Which importance score picks the best cubic operators

Example 1: the molecule C₂H₆N₂ (SMILES CN1CN1), in the valence orbitals of 6-31G

The molecule C₂H₆N₂ (SMILES CN1CN1, with its heavy atoms numbered from the left). Its nuclei are fixed at these points, in Å:
C1 0.108 0.024 −1.45
N2 −0.531 −0.056 −0.155
C3 0.062 0.681 0.907
N4 0.278 −0.728 0.84
H5 −0.138 −0.88 −2.004
H6 1.196 0.117 −1.377
H7 −0.301 0.887 −1.973
H8 0.939 1.29 0.702
H9 −0.617 1.096 1.645
H10 −0.326 −1.261 1.464
We keep 24 electrons in 22 localized RHF/6-31G valence orbitals, freeze 8 core electrons and leave out everything beyond the span of the intrinsic atomic orbitals (built on a minimal ANO-RCC basis). Filled in Hartree–Fock: 1 = σ(C1–N2), 2 = σ(C1–H5), 3 = σ(C1–H6), 4 = σ(C1–H7), 5 = sp(N2), 6 = σ(N2–C3), 7 = σ(N2–N4), 8 = σ(C3–N4), 9 = σ(C3–H8), 10 = σ(C3–H9), 11 = sp(N4), 12 = σ(N4–H10). Empty: 13 = σ*(C1–N2), 14 = σ*(C1–H5), 15 = σ*(C1–H6), 16 = σ*(C1–H7), 17 = σ*(N2–C3), 18 = σ*(N2–N4), 19 = σ*(C3–N4), 20 = σ*(C3–H8), 21 = σ*(C3–H9), 22 = σ*(N4–H10).

H is the Hamiltonian in these orbitals, defined by its integrals rounded to doubles, and E₀ is its lowest singlet energy, in this finite basis and not the continuum. Energies are in millihartree, measured from the Hartree–Fock energy, rounded to −187.92155 hartree. Hartree–Fock means the solution that our iterations reach, which need not be the lowest. Bounds are proved, rounding errors included, and other numbers are only computed. The bounds are rounded outwards, and the windows between them come from the printed numbers. A solve can stop short of its optimum, usually by under 0.1 millihartree, so two solves of the same program can differ slightly.

A lower bound L comes from a semidefinite program that writes H − L as a sum of squares, plus terms that vanish at this electron number and spin. The P, Q and G conditions supply the squares O†O in which O is a sum of terms a_p a_q (P), of terms a†_p a†_q (Q), or of terms a†_p a_q and a constant (G). The T2′ condition supplies (C + u)†(C + u) + (C + v)(C + v)†, whose three-body parts cancel. Here C is a sum of cubic terms a†_p a_q a_r, and u and v are sums of single annihilators. We use the doublet part of T2′, in which C has spin ½ and is a sum of terms E_pq a_r, where E_pq = a†_p↑ a_q↑ + a†_p↓ a_q↓. The dual program minimizes the energy over one- and two-electron density matrices that give the vanishing terms a zero mean and no allowed square a negative one. No real state need have these relaxed density matrices. A square's mean is a quadratic form in its coefficients, so each condition says that this form's matrix has no negative eigenvalue. To write it, we normal-order the terms with respect to Hartree–Fock, and count distinct products of spin-orbital operators as orthonormal.

An upper bound comes from a trial state, for which we try two or more choices of orbitals and starting point, suggested by a rough solve with T2′, and keep the most promising. Apart from the bound, we compute the state's second-order perturbation correction, from a random sample of its terms if there are too many to sum.

A selected-CI trial state of about 500,000 determinants in localized orbitals gives E₀ ≤ −264.1, and second-order perturbation theory would lower its energy by 1.3. P, Q and G give E₀ ≥ −356.7, so the window between the bounds is 92.6 wide.

The whole T2′ matrix has rows for 22³ = 10648 index triples pqr. It gives E₀ ≥ −267.9, a window of 3.8. We now start from no triples, and add them in batches. In each round every score below proposes the remaining triples that it ranks highest, we solve with each proposal, and we keep the one that gains most. The batches' sizes are drawn at random, first as 2% to 4% of all triples and then as 45% to 90% of those that we have, and rounded to one figure. We stop once we have 97% of the whole matrix's gain, or when the next batch, before rounding, would take us past 70% of its triples. The triples pqr and prq go together, with the larger of their scores. We work out the scores with energies in hartree, and add 10⁻⁷ d_p d_q d_r to break ties. Here d_p is how far the trial state's occupation of p lies from Hartree–Fock's, and Γ_ps,qr = Σ_στ ⟨a†_pσ a†_sτ a_rτ a_qσ⟩ is the two-electron density matrix.
- median change: the median of d_p, d_q and d_r.
- occupied indices: how many of p, q and r are occupied in Hartree–Fock.
- occupied annihilators: how many of q and r are occupied in Hartree–Fock.
- relaxed Γ: the sum of Γ_ps,qr² over s in the present relaxed density matrices, for p and s different from q and r.
- discrepancy: the sum over s of the squared difference between the present relaxed Γ_ps,qr and the trial state's.
- eigenvectors: the squared coefficient of the triple in the ten lowest eigenvectors of the whole T2′ matrix at the present relaxed density matrices, each weighted by the size of its eigenvalue, and averaged over pqr and prq.
- weighted eigenvectors: the triple's diagonal element in the whole T2′ matrix at the present relaxed density matrices, times its squared coefficient in the ten lowest eigenvectors, each weighted by the size of its eigenvalue, and averaged over pqr and prq.

In order of the orbitals, d = 0.026, 0.022, 0.022, 0.022, 0.010, 0.033, 0.042, 0.033, 0.022, 0.022, 0.009, 0.023, 0.028, 0.022, 0.023, 0.022, 0.036, 0.049, 0.036, 0.023, 0.022, 0.025.

Before trying a change, we find the lowest and the fifth-lowest eigenvalue of the enlarged T2′ matrix at the present relaxed density matrices, in thousandths. A negative eigenvalue is a violation, and any above −0.05 is shown as 0. For each proposal we also give its two highest triples, and its commonest patterns. A pattern such as e†ff says that p is an empty valence orbital and q and r are filled.

Round 1, with a batch of at most 300 triples.
score | highest triples | patterns | lowest eigenvalue | fifth
median change | (18,18,18) (7,18,18) | e†fe 25%, f†fe 24%, e†ee 16% | −3.8 | −2.5
occupied indices | (7,7,7) (6,7,7) | f†ff 100% | −1.1 | 0
occupied annihilators | (18,7,7) (7,7,7) | e†ff 54%, f†ff 46% | 0 | 0
relaxed Γ | (7,18,18) (18,7,7) | e†ff 51%, f†ee 49% | −11.8 | −7.3
discrepancy | (18,4,2) (11,11,5) | e†ff 34%, f†ee 26%, f†ff 23% | −9.8 | −4.3
eigenvectors | (18,7,7) (17,6,6) | e†ee 37%, f†ff 23%, e†fe 15% | −10.2 | −7.2
weighted eigenvectors | (18,7,7) (17,6,6) | e†ff 54%, f†ee 44% | −13.6 | −8.9
Gains (here and below, from the unrounded bounds), largest first: weighted eigenvectors 14.3, relaxed Γ 10.5, eigenvectors 6.3, discrepancy 4.2, median change 0.43, occupied indices 0.00, occupied annihilators 0.00.
The best proposal makes 299 triples and gives E₀ ≥ −342.4, a window of 78.3.

Round 2, with a batch of at most 200 triples.
score | highest triples | patterns | lowest eigenvalue | fifth
median change | (18,18,7) (17,18,18) | e†fe 30%, f†fe 27%, e†ee 14% | −6.8 | −4.9
occupied indices | (7,7,7) (6,7,7) | f†ff 100% | −4.2 | −2.4
occupied annihilators | (7,7,7) (6,7,7) | e†ff 52%, f†ff 48% | −3.2 | −2.3
relaxed Γ | (1,18,13) (17,6,5) | f†ee 57%, e†ff 43% | −7.3 | −5.1
discrepancy | (11,11,5) (6,6,5) | f†ff 37%, f†fe 37%, e†ff 21% | −9.3 | −5.0
eigenvectors | (18,18,7) (19,19,19) | e†ee 55%, f†ff 27%, e†fe 11% | −11.4 | −6.9
weighted eigenvectors | (12,22,18) (18,18,7) | e†ff 47%, f†ee 41% | −9.0 | −5.9
Gains, largest first: weighted eigenvectors 15.2, eigenvectors 14.8, relaxed Γ 13.4, discrepancy 8.0, median change 4.9, occupied annihilators 2.1, occupied indices 1.9.
The best proposal makes 498 triples and gives E₀ ≥ −327.3, a window of 63.2.

Round 3, with a batch of at most 300 triples.
score | highest triples | patterns | lowest eigenvalue | fifth
median change | (17,18,18) (19,18,18) | e†fe 31%, f†fe 23%, e†ee 20% | −6.5 | −4.9
occupied indices | (7,7,7) (6,7,7) | f†ff 100% | −4.6 | −3.7
occupied annihilators | (7,7,7) (6,7,7) | e†ff 51%, f†ff 49% | −4.0 | −2.9
relaxed Γ | (7,22,18) (5,18,15) | f†ee 56%, e†ff 44% | −6.2 | −5.5
discrepancy | (11,11,5) (6,6,5) | f†ff 37%, f†fe 25%, e†ff 25% | −8.5 | −5.5
eigenvectors | (15,15,15) (3,15,3) | e†ee 48%, f†ff 28%, e†fe 16% | −12.4 | −9.0
weighted eigenvectors | (15,5,3) (16,4,3) | e†ff 61%, f†ee 21%, e†ee 11% | −11.1 | −7.4
Gains, largest first: weighted eigenvectors 15.6, eigenvectors 15.4, relaxed Γ 13.4, discrepancy 8.9, median change 6.6, occupied annihilators 3.5, occupied indices 3.2.
The best proposal makes 797 triples and gives E₀ ≥ −311.7, a window of 47.6.

Round 4, with a batch of at most 600 triples.
score | highest triples | patterns | lowest eigenvalue | fifth
median change | (17,18,18) (19,18,18) | e†fe 36%, e†ee 23%, f†fe 22% | −6.4 | −5.6
occupied indices | (7,7,7) (6,7,7) | f†ff 100% | −5.8 | −4.6
occupied annihilators | (7,7,7) (6,7,7) | f†ff 56%, e†ff 44% | −5.0 | −4.0
relaxed Γ | (7,22,18) (16,7,6) | f†ee 52%, e†ff 46% | −6.1 | −5.1
discrepancy | (16,7,6) (14,7,6) | e†ff 31%, f†ff 29%, f†ee 21% | −11.1 | −7.6
eigenvectors | (14,14,14) (16,16,16) | e†ee 29%, e†fe 28%, f†ff 22% | −15.2 | −12.4
weighted eigenvectors | (15,4,3) (16,2,2) | e†ff 43%, f†ee 23%, e†ee 18% | −14.4 | −12.1
Gains, largest first: weighted eigenvectors 16.6, eigenvectors 14.4, relaxed Γ 11.6, discrepancy 11.2, median change 8.1, occupied annihilators 5.2, occupied indices 3.3.
The best proposal makes 1396 triples and gives E₀ ≥ −295.1, a window of 31.0.

Round 5, with a batch of at most 1000 triples.
score | highest triples | patterns | lowest eigenvalue | fifth
median change | (17,18,18) (19,18,18) | e†fe 35%, f†fe 29%, e†ee 16% | −5.3 | −4.2
occupied indices | (6,7,7) (8,7,7) | f†ff 100% | −6.9 | −2.5
occupied annihilators | (6,7,7) (8,7,7) | f†ff 64%, e†ff 36% | −2.7 | −1.9
relaxed Γ | (7,20,18) (7,21,18) | f†ee 46%, e†ff 39% | −2.9 | −2.5
discrepancy | (11,11,5) (8,8,5) | e†ff 26%, f†fe 25%, f†ff 22% | −8.3 | −6.0
eigenvectors | (14,22,14) (22,22,14) | f†fe 35%, e†fe 28%, f†ff 20% | −10.6 | −8.6
weighted eigenvectors | (14,22,14) (22,22,14) | e†fe 23%, f†fe 22%, e†ff 17% | −10.4 | −8.6
Gains, largest first: weighted eigenvectors 15.0, eigenvectors 13.7, discrepancy 10.3, relaxed Γ 9.4, median change 7.6, occupied indices 3.9, occupied annihilators 3.7.
The best proposal makes 2396 triples and gives E₀ ≥ −280.1, a window of 16.0.

Round 6, with a batch of at most 1000 triples.
score | highest triples | patterns | lowest eigenvalue | fifth
median change | (22,18,18) (15,18,18) | f†fe 33%, e†fe 32%, f†ff 12% | −2.5 | −1.6
occupied indices | (6,7,7) (8,7,7) | f†ff 100% | −1.5 | −1.0
occupied annihilators | (6,7,7) (8,7,7) | f†ff 68%, e†ff 32% | −1.6 | −1.1
relaxed Γ | (7,20,18) (10,22,21) | f†ee 53%, e†ff 38% | −1.6 | −1.0
discrepancy | (11,11,5) (5,11,5) | f†ee 35%, e†ff 34%, f†fe 14% | −2.1 | −1.3
eigenvectors | (18,22,12) (9,10,9) | f†fe 36%, e†fe 30%, f†ff 25% | −4.4 | −3.3
weighted eigenvectors | (9,10,9) (18,22,12) | e†fe 27%, f†fe 26%, f†ff 22% | −4.5 | −3.3
Gains, largest first: weighted eigenvectors 7.1, eigenvectors 6.2, relaxed Γ 4.6, discrepancy 4.0, median change 3.2, occupied annihilators 2.3, occupied indices 1.9.
The best proposal makes 3395 triples and gives E₀ ≥ −273.1, a window of 9.0.

Round 7, with a batch of at most 2000 triples.
score | highest triples | patterns | lowest eigenvalue | fifth
median change | (15,18,18) (2,18,18) | f†fe 32%, e†fe 31%, f†ff 12% | −1.5 | −1.2
occupied indices | (2,7,7) (9,7,7) | f†ff 65%, f†fe 30% | −1.2 | −1.0
occupied annihilators | (2,7,7) (9,7,7) | f†ff 65%, e†ff 26% | −1.5 | −1.2
relaxed Γ | (9,20,15) (9,17,13) | f†ee 31%, e†ff 26%, f†fe 22% | −1.5 | −1.3
discrepancy | (3,19,16) (10,15,14) | f†ee 30%, f†fe 26%, e†ff 25% | −1.5 | −1.2
eigenvectors | (13,14,2) (7,13,1) | f†fe 42%, f†ff 25%, e†fe 24% | −2.1 | −1.8
weighted eigenvectors | (12,12,3) (7,7,3) | f†fe 29%, e†fe 20%, f†ff 19% | −2.2 | −1.9
Gains, largest first: relaxed Γ 3.7, weighted eigenvectors 3.6, discrepancy 3.4, occupied annihilators 2.5, eigenvectors 2.3, median change 2.2, occupied indices 1.6.
The best proposal makes 5395 triples and gives E₀ ≥ −269.3, a window of 5.2.

So 51% of the triples gain 87.4 of the possible 88.8, or 98%.

Example 2: isopropylamine with its C3–H11 bond stretched to 1.45 Å, in the valence orbitals of 6-31G

The definitions and methods carry over from above, with every symbol now referring to this example.

Isopropylamine (C₃H₉N, SMILES CC(C)N, with its heavy atoms numbered from the left), with its C3–H11 bond stretched from 1.09 to 1.45 Å. Its nuclei are fixed at these points, in Å:
C1 0.075 0.457 −1.366
C2 −0.39 −0.033 0.002
C3 0.103 0.908 1.11
N 0.048 −1.41 0.176
H5 1.162 0.515 −1.396
H6 −0.332 1.442 −1.577
H7 −0.254 −0.236 −2.135
H8 −1.487 −0.052 0.018
H9 −0.275 1.915 0.951
H10 −0.238 0.563 2.085
H11 1.552 0.956 1.12
H12 −0.259 −1.77 1.073
H13 1.063 −1.454 0.157
We keep 26 electrons in 25 localized RHF/6-31G valence orbitals, freeze 8 core electrons and leave out everything beyond the span of the intrinsic atomic orbitals (built on a minimal ANO-RCC basis). Filled in Hartree–Fock: 1 = σ(C1–C2), 2 = σ(C1–H5), 3 = σ(C1–H6), 4 = σ(C1–H7), 5 = σ(C2–C3), 6 = σ(C2–N), 7 = σ(C2–H8), 8 = σ(C3–H9), 9 = σ(C3–H10), 10 = σ(C3–H11), 11 = sp(N), 12 = σ(N–H12), 13 = σ(N–H13). Empty: 14 = σ*(C1–C2), 15 = σ*(C1–H5), 16 = σ*(C1–H6), 17 = σ*(C1–H7), 18 = σ*(C2–C3), 19 = σ*(C2–N), 20 = σ*(C2–H8), 21 = σ*(C3–H9), 22 = σ*(C3–H10), 23 = σ*(C3–H11), 24 = σ*(N–H12), 25 = σ*(N–H13).

Energies are in millihartree, measured from the Hartree–Fock energy, rounded to −173.16497 hartree.

A selected-CI trial state of about 500,000 determinants in localized orbitals gives E₀ ≤ −279.3, and second-order perturbation theory would lower its energy by 1.6. P, Q and G give E₀ ≥ −380.5, so the window between the bounds is 101.2 wide.

The whole T2′ matrix has rows for 25³ = 15625 index triples pqr. It gives E₀ ≥ −283.2, a window of 3.9. We now start from no triples, and add them in batches.
- exchange: the exchange integral (pq|qp) times d_r.
- trial Γ: the sum of Γ_ps,qr² over s in the trial state, for p and s different from q and r.

In order of the orbitals, d = 0.026, 0.022, 0.022, 0.022, 0.026, 0.025, 0.024, 0.023, 0.023, 0.054, 0.006, 0.022, 0.022, 0.026, 0.022, 0.022, 0.022, 0.027, 0.027, 0.024, 0.023, 0.022, 0.055, 0.024, 0.024.

Round 1, with a batch of at most 600 triples.
score | highest triples | patterns | lowest eigenvalue | fifth
median change | (23,23,23) (10,23,23) | e†fe 30%, e†ee 20%, f†fe 19% | −11.2 | −7.9
occupied indices | (10,10,10) (5,10,10) | f†ff 100% | −4.9 | −3.1
exchange | (12,23,12) (13,23,13) | f†fe 35%, f†ff 31%, e†ee 18% | −4.1 | −3.2
relaxed Γ | (23,10,10) (10,23,23) | e†ff 51%, f†ee 49% | −18.5 | −16.1
trial Γ | (10,23,23) (23,10,10) | e†ff 49%, f†ee 45% | −10.8 | −7.0
weighted eigenvectors | (10,23,23) (23,10,10) | e†ff 49%, f†ee 43% | −21.8 | −16.8
Gains (here and below, from the unrounded bounds), largest first: weighted eigenvectors 35.9, relaxed Γ 28.2, trial Γ 15.9, median change 3.8, exchange 2.2, occupied indices 0.28.
The best proposal makes 599 triples and gives E₀ ≥ −344.5, a window of 65.2.

Round 2, with a batch of at most 400 triples.
score | highest triples | patterns | lowest eigenvalue | fifth
median change | (18,23,23) (19,23,23) | e†fe 32%, f†fe 26%, e†ee 18% | −7.9 | −6.0
occupied indices | (5,10,10) (1,10,10) | f†ff 100% | −15.3 | −3.3
exchange | (12,23,12) (13,23,13) | f†fe 35%, f†ff 34%, e†ee 19% | −15.0 | −9.5
relaxed Γ | (19,13,6) (6,25,19) | f†ee 53%, e†ff 47% | −8.5 | −6.1
trial Γ | (19,13,6) (6,25,19) | f†ee 40%, e†ff 38%, f†fe 11% | −6.9 | −4.3
weighted eigenvectors | (25,11,11) (19,12,12) | e†ff 56%, f†ee 32% | −12.6 | −9.0
Gains, largest first: trial Γ 19.2, weighted eigenvectors 16.3, relaxed Γ 14.7, exchange 9.9, median change 3.9, occupied indices 1.2.
The best proposal makes 998 triples and gives E₀ ≥ −325.4, a window of 46.1.

Round 3, with a batch of at most 600 triples.
score | highest triples | patterns | lowest eigenvalue | fifth
median change | (18,23,23) (19,23,23) | e†fe 34%, e†ee 25%, f†fe 21% | −9.3 | −7.9
occupied indices | (5,10,10) (1,10,10) | f†ff 100% | −17.2 | −7.2
exchange | (12,23,12) (13,23,13) | f†fe 37%, f†ff 33%, e†ee 16% | −19.7 | −13.9
relaxed Γ | (24,13,6) (8,23,19) | f†ee 53%, e†ff 47% | −8.0 | −6.4
trial Γ | (19,12,1) (8,21,16) | f†ee 45%, e†ff 42% | −6.2 | −4.3
weighted eigenvectors | (8,23,19) (9,23,14) | e†ff 44%, f†ee 36% | −19.4 | −13.1
Gains, largest first: exchange 15.0, weighted eigenvectors 10.7, trial Γ 9.7, relaxed Γ 6.2, median change 4.5, occupied indices 4.4.
The best proposal makes 1597 triples and gives E₀ ≥ −310.4, a window of 31.1.

Round 4, with a batch of at most 1000 triples.
score | highest triples | patterns | lowest eigenvalue | fifth
median change | (18,23,23) (19,23,23) | e†fe 34%, e†ee 24%, f†fe 20% | −5.5 | −2.9
occupied indices | (5,10,10) (1,10,10) | f†ff 100% | −2.6 | −1.8
exchange | (2,9,2) (8,12,8) | e†fe 38%, f†fe 24%, e†ee 17% | −11.6 | −6.5
relaxed Γ | (24,13,6) (7,23,14) | e†ff 49%, f†ee 48% | −3.3 | −2.7
trial Γ | (19,12,1) (8,21,16) | f†ee 46%, e†ff 42% | −3.1 | −2.7
weighted eigenvectors | (15,15,2) (2,15,2) | e†ff 26%, f†ee 25%, e†fe 14% | −13.1 | −8.8
Gains, largest first: weighted eigenvectors 12.0, trial Γ 9.9, exchange 9.8, relaxed Γ 9.1, median change 4.1, occupied indices 2.0.
The best proposal makes 2597 triples and gives E₀ ≥ −298.4, a window of 19.1.

Round 5, with a batch of at most 1000 triples.
score | highest triples | patterns | lowest eigenvalue | fifth
median change | (18,23,23) (19,23,23) | e†fe 34%, f†fe 25%, e†ee 20% | −2.6 | −1.8
occupied indices | (5,10,10) (1,10,10) | f†ff 100% | −1.1 | −0.8
exchange | (8,12,8) (1,12,1) | e†fe 40%, f†fe 27%, e†ee 12% | −1.3 | −1.1
relaxed Γ | (12,25,18) (9,19,18) | e†ff 49%, f†ee 46% | −1.7 | −1.3
trial Γ | (19,12,1) (20,18,7) | e†ff 44%, f†ee 40% | −1.6 | −1.3
weighted eigenvectors | (10,18,10) (21,23,22) | e†ff 21%, e†fe 20%, f†fe 18% | −4.3 | −3.5
Gains, largest first: weighted eigenvectors 8.0, trial Γ 6.0, relaxed Γ 5.6, exchange 3.4, median change 3.1, occupied indices 1.3.
The best proposal makes 3596 triples and gives E₀ ≥ −290.4, a window of 11.1.

Round 6, with a batch of at most 3000 triples.
score | highest triples | patterns | lowest eigenvalue | fifth
median change | (19,23,23) (14,23,23) | f†fe 33%, e†fe 28%, f†ff 18% | −1.9 | −1.5
occupied indices | (1,10,10) (6,10,10) | f†ff 58%, f†fe 33% | −1.4 | −1.2
exchange | (8,12,8) (1,12,1) | e†fe 34%, f†fe 28%, e†ee 16% | −1.9 | −1.5
relaxed Γ | (4,24,16) (13,24,16) | e†ff 37%, f†ee 36%, f†fe 13% | −1.7 | −1.5
trial Γ | (5,18,9) (18,22,5) | e†ff 28%, f†ee 28%, f†fe 22% | −1.9 | −1.7
weighted eigenvectors | (14,16,1) (2,1,1) | e†fe 22%, f†fe 21%, f†ee 15% | −2.7 | −2.3
Gains, largest first: trial Γ 5.3, weighted eigenvectors 5.2, relaxed Γ 4.9, exchange 4.0, median change 2.8, occupied indices 2.0.
The best proposal makes 6595 triples and gives E₀ ≥ −285.1, a window of 5.8.

So 42% of the triples gain 95.4 of the possible 97.3, or 98%.

Example 3: the molecule C₄H₇N (SMILES CC1=C(C)N1) with its N–H12 bond stretched to 1.20 Å, in the valence orbitals of 6-31G

The definitions and methods carry over from above, with every symbol now referring to this example.

The molecule C₄H₇N (SMILES CC1=C(C)N1, with its heavy atoms numbered from the left), with its N–H12 bond stretched from 1.03 to 1.20 Å. Its nuclei are fixed at these points, in Å:
C1 −0.024 0.559 −1.999
C2 0.052 0.025 −0.643
C3 0.052 0.025 0.643
C4 −0.024 0.559 1.999
N 0.125 −1.323 0
H6 −0.915 0.177 −2.501
H7 0.847 0.241 −2.573
H8 −0.063 1.646 −1.971
H9 −0.915 0.177 2.501
H10 0.847 0.241 2.573
H11 −0.063 1.646 1.971
H12 −0.944 −1.868 0
We keep 28 electrons in 27 localized RHF/6-31G valence orbitals, freeze 10 core electrons and leave out everything beyond the span of the intrinsic atomic orbitals (built on a minimal ANO-RCC basis). Filled in Hartree–Fock: 1 = σ(C1–C2), 2 = σ(C1–H6), 3 = σ(C1–H7), 4 = σ(C1–H8), 5 = σ(C2–C3), 6 = π(C2–C3), 7 = σ(C2–N), 8 = σ(C3–C4), 9 = σ(C3–N), 10 = σ(C4–H9), 11 = σ(C4–H10), 12 = σ(C4–H11), 13 = sp(N), 14 = σ(N–H12). Empty: 15 = σ*(C1–C2), 16 = σ*(C1–H6), 17 = σ*(C1–H7), 18 = σ*(C1–H8), 19 = σ*(C2–C3), 20 = π*(C2–C3), 21 = σ*(C2–N), 22 = σ*(C3–C4), 23 = σ*(C3–N), 24 = σ*(C4–H9), 25 = σ*(C4–H10), 26 = σ*(C4–H11), 27 = σ*(N–H12).

Energies are in millihartree, measured from the Hartree–Fock energy, rounded to −209.74390 hartree.

A selected-CI trial state of about 500,000 determinants in localized orbitals gives E₀ ≤ −347.3, and second-order perturbation theory would lower its energy by 3.7. P, Q and G give E₀ ≥ −482.1, so the window between the bounds is 134.8 wide.

The whole T2′ matrix has rows for 27³ = 19683 index triples pqr. It gives E₀ ≥ −355.5, a window of 8.2. We now start from no triples, and add them in batches.
- integrals: the sum of (pq|sr)² over s ≠ r.
- amplitudes: the sum over s of the squared first-order amplitude (pq|sr)/(|f_p − f_q| + |f_s − f_r|), with f the diagonal of the spin-averaged Fock matrix, when q and r are occupied and p and s empty or the reverse.
- random: a random number.

In order of the orbitals, d = 0.022, 0.022, 0.022, 0.022, 0.023, 0.080, 0.038, 0.022, 0.038, 0.022, 0.022, 0.022, 0.011, 0.042, 0.023, 0.022, 0.022, 0.022, 0.023, 0.081, 0.041, 0.023, 0.041, 0.022, 0.022, 0.022, 0.047.

Round 1, with a batch of at most 700 triples.
score | highest triples | patterns | lowest eigenvalue | fifth
median change | (20,20,20) (6,20,20) | e†fe 30%, e†ee 20%, f†fe 19% | −9.4 | −7.0
integrals | (14,27,14) (27,14,14) | f†fe 26%, e†fe 24%, f†ff 20% | −13.0 | −10.9
amplitudes | (20,6,6) (6,20,20) | e†ff 50%, f†ee 50% | −18.7 | −14.9
relaxed Γ | (6,20,20) (20,6,6) | e†ff 50%, f†ee 46% | −20.7 | −15.9
weighted eigenvectors | (20,6,6) (6,20,20) | e†ff 51%, f†ee 39% | −24.4 | −18.7
random | (5,20,8) (23,22,12) | e†fe 27%, f†fe 23%, f†ff 15% | −2.6 | 0
Gains (here and below, from the unrounded bounds), largest first: amplitudes 37.9, weighted eigenvectors 36.3, relaxed Γ 30.3, integrals 18.9, median change 1.5, random 0.28.
The best proposal makes 700 triples and gives E₀ ≥ −444.2, a window of 96.9.

Round 2, with a batch of at most 300 triples.
score | highest triples | patterns | lowest eigenvalue | fifth
median change | (20,20,20) (20,20,6) | e†fe 33%, f†fe 30%, e†ee 17% | −15.4 | −10.6
integrals | (14,27,14) (27,27,14) | e†fe 30%, f†fe 29%, e†ee 23% | −9.8 | −7.4
amplitudes | (20,4,3) (20,12,11) | e†ff 54%, f†ee 46% | −9.3 | −5.7
relaxed Γ | (20,12,11) (20,4,3) | f†ee 51%, e†ff 47% | −11.2 | −8.7
weighted eigenvectors | (13,20,20) (20,20,6) | e†ff 43%, f†ee 39% | −19.8 | −11.0
random | (1,24,15) (5,15,5) | f†fe 28%, e†fe 21%, f†ff 16% | −4.7 | −3.0
Gains, largest first: integrals 26.0, weighted eigenvectors 18.7, relaxed Γ 15.2, amplitudes 13.8, median change 10.6, random 3.3.
The best proposal makes 1000 triples and gives E₀ ≥ −418.3, a window of 71.0.

Round 3, with a batch of at most 700 triples.
score | highest triples | patterns | lowest eigenvalue | fifth
median change | (20,20,20) (20,27,20) | e†fe 31%, f†fe 25%, e†ee 19% | −13.1 | −11.2
integrals | (25,25,12) (17,17,4) | f†fe 32%, e†fe 30%, f†ff 21% | −19.6 | −15.4
amplitudes | (20,4,3) (20,12,11) | f†ee 53%, e†ff 47% | −9.3 | −6.5
relaxed Γ | (3,21,20) (11,23,20) | f†ee 49%, e†ff 48% | −14.2 | −9.9
weighted eigenvectors | (13,20,20) (20,20,20) | e†ff 43%, f†ee 33%, e†ee 10% | −27.8 | −15.7
random | (7,25,10) (11,10,3) | f†fe 25%, e†fe 24%, f†ff 18% | −9.1 | −4.3
Gains, largest first: integrals 22.4, weighted eigenvectors 20.9, amplitudes 19.7, relaxed Γ 18.9, median change 12.6, random 4.4.
The best proposal makes 1700 triples and gives E₀ ≥ −395.9, a window of 48.6.

Round 4, with a batch of at most 1000 triples.
score | highest triples | patterns | lowest eigenvalue | fifth
median change | (27,20,20) (14,20,20) | f†fe 27%, e†fe 26%, e†ee 15% | −8.3 | −5.8
integrals | (14,14,8) (14,14,1) | e†fe 33%, f†fe 28%, f†ff 20% | −12.1 | −10.0
amplitudes | (20,4,3) (20,12,11) | e†ff 50%, f†ee 50% | −6.7 | −5.0
relaxed Γ | (20,4,3) (20,12,11) | f†ee 54%, e†ff 46% | −7.1 | −5.9
weighted eigenvectors | (13,20,20) (27,13,6) | e†ff 39%, f†ee 37% | −18.5 | −12.8
random | (20,19,10) (17,24,2) | f†fe 29%, e†fe 24%, e†ff 13% | −6.5 | −3.4
Gains, largest first: amplitudes 19.7, relaxed Γ 18.8, weighted eigenvectors 16.9, integrals 11.8, median change 6.9, random 4.0.
The best proposal makes 2700 triples and gives E₀ ≥ −376.2, a window of 28.9.

Round 5, with a batch of at most 2000 triples.
score | highest triples | patterns | lowest eigenvalue | fifth
median change | (27,20,20) (23,20,20) | e†fe 33%, f†fe 24%, e†ee 22% | −11.0 | −8.2
integrals | (14,14,8) (14,14,1) | f†fe 33%, e†fe 33%, f†ff 19% | −20.3 | −13.9
amplitudes | (18,13,13) (6,27,24) | e†ff 54%, f†ee 46% | −2.7 | −1.9
relaxed Γ | (18,14,9) (26,14,7) | e†ff 50%, f†ee 46% | −4.4 | −3.0
weighted eigenvectors | (27,27,24) (27,27,16) | e†fe 22%, f†fe 19%, f†ff 18% | −22.4 | −15.0
random | (7,12,9) (12,23,10) | f†fe 27%, e†fe 26%, f†ff 15% | −9.8 | −4.0
Gains, largest first: integrals 12.2, weighted eigenvectors 7.7, median change 6.3, relaxed Γ 5.6, amplitudes 5.0, random 3.9.
The best proposal makes 4699 triples and gives E₀ ≥ −363.9, a window of 16.6.

Round 6, with a batch of at most 3000 triples.
score | highest triples | patterns | lowest eigenvalue | fifth
median change | (26,20,20) (18,20,20) | f†fe 30%, e†fe 27%, f†ff 14% | −3.2 | −2.7
integrals | (19,23,15) (19,22,21) | e†fe 33%, f†fe 31%, e†ee 15% | −10.2 | −3.2
amplitudes | (18,13,13) (6,27,24) | e†ff 53%, f†ee 47% | −1.7 | −1.4
relaxed Γ | (18,7,6) (26,9,6) | e†ff 48%, f†ee 44% | −2.2 | −1.8
weighted eigenvectors | (18,26,18) (26,26,18) | e†fe 22%, e†ff 22%, f†fe 16% | −10.4 | −4.2
random | (10,22,3) (10,26,13) | f†fe 27%, e†fe 25%, f†ff 15% | −8.4 | −1.4
Gains, largest first: weighted eigenvectors 5.4, relaxed Γ 5.1, amplitudes 4.6, integrals 4.5, median change 3.1, random 2.5.
The best proposal makes 7699 triples and gives E₀ ≥ −358.5, a window of 11.2.

So 39% of the triples gain 123.6 of the possible 126.6, or 98%.